A screened interlayer exciton

For layers 3 apart with screening length r₀ = 3, the attraction is modelled as v = ∫₀^∞ e^(−t) dt/√(r² + 9 + 9t²). In excitonic units the relative motion in the continuum plane has H = −½∇² + V, with V = −v. Enclose E, the lowest level with angular momentum m = 0.

Bounds are rounded outwards (lower ones down, upper ones up), and coefficients so as to lower each tangent and raise the parabola. Gaps and percentages come from the printed numbers.

Near 0, v ≈ 0.2515, and far out v ≈ 1/r − 13.5/r³. Since V ≥ −1/r, the Coulomb level with no nodes, n = 1/2, gives E ≥ −1²/(2·0.5²) = −2. V is convex in 1/r, so it lies above its tangent at r = 2.1, −0.1638 − 0.1127/r. Hence E ≥ −0.1638 − 0.1127²/(2·0.5²) ≥ −0.1893. V is concave in r², so it lies below the parabola −0.2235 + 0.003391r² that touches at r = 3.5. Its frequency is ω = √0.006782, so E ≤ −0.2235 + ω ≤ −0.1411.

The positive function ψ = (r + 3.9)^(2.145) exp(−0.55r) has
  Hψ/ψ = V − 0.15125 + 1.45475/(r + 3.9) − 1.2280125/(r + 3.9)².
Interval arithmetic shows that this exceeds −0.162 everywhere, so by Barta's theorem E does too.
Some values, each from the unrounded v:
r | r·v | V | tangent | parabola | Hψ/ψ
0.1 | 0.0251 | −0.251 | −1.29 | −0.223 | −0.116
0.3 | 0.0752 | −0.251 | −0.539 | −0.223 | −0.125
0.9 | 0.219 | −0.244 | −0.289 | −0.221 | −0.145
2 | 0.440 | −0.220 | −0.220 | −0.210 | −0.160
3 | 0.583 | −0.194 | −0.201 | −0.193 | −0.160
5 | 0.752 | −0.150 | −0.186 | −0.139 | −0.154
9 | 0.888 | −0.0986 | −0.176 | 0.0512 | −0.144
20 | 0.970 | −0.0485 | −0.169 | 1.13 | −0.141

Temple's E ≥ ⟨H⟩ − variance/(ρ − ⟨H⟩) needs a floor ρ under all but one level of m = 0. The tangent at r = 5, with n = 3/2, gives −0.0586 − 0.4595²/(2·1.5²) ≥ −0.1056. That is used as ρ. The trial φ = (1 + 0.41r)exp(−0.41r) has Hφ = (0.1681 − 0.0344605r)exp(−0.41r) + Vφ, so ⟨H⟩ ≈ 0.0280 − 0.1818 = −0.1538, the first term being kinetic, with variance 1.71e-4. Subtracting 1.71e-4/0.0482 gives E ≥ −0.1574.

Lehmann's and Ritz's bounds from (1 + αr)exp(−αr), with a geometric sequence of α chosen afresh in each row. The moments (uncertified) are Ritz's, and the variance is that of the mixture with the highest Temple bound. Gaps are relative to the binding at the best upper bound.
functions | first α | ratio | ⟨r⟩ | ⟨v⟩ | variance | lower | upper | gap/binding | seconds, given the α
1 | 0.41 | – | 3.79 | 0.182 | 1.7e-4 | −0.1574 | −0.1538 | 0.023 | 0.1
2 | 0.54 | 1.2 | 3.44 | 0.188 | 1.2e-6 | −0.154807 | −0.154782 | 1.6e-4 | 0.03
3 | 0.54 | 1.3 | 3.43 | 0.188 | 3.4e-7 | −0.1547930 | −0.1547868 | 4.0e-5 | 0.03
5 | 0.4 | 1.3 | 3.43 | 0.188 | 1.2e-9 | −0.154787041 | −0.154787016 | 1.6e-7 | 0.04

So −0.154787041 ≤ E ≤ −0.154787016. Half of the variance comes from r < 2.9 with one function, and from r < 6.0 with 5. Relative to the binding energy, the earlier lower bounds fall short of the best upper one by 1190% (Coulomb), 22% (tangent) and 4.7% (Barta).

Some low levels:
m, level | tangent | parabola | lower | upper
0, 1 | −0.1893 | −0.1411 | −0.15479 | −0.15478
1, 1 | −0.1056 | −0.0791 | −0.09304 | −0.09303
0, 2 | −0.1056 | −0.046 | −0.06798 | −0.06797
2, 1 | −0.0602 | −0.046 | −0.05617 | −0.05616
1, 2 | −0.0602 | −0.0287 | −0.04700 | −0.04699
0, 3 | −0.0602 | −0.01925 | −0.03714 | −0.03713
So 2p lies at least 0.025 below 2s, with which 1/r makes it degenerate. The first two s levels' upper bounds give binding energies in the ratio 2.3, against 9 for 1/r.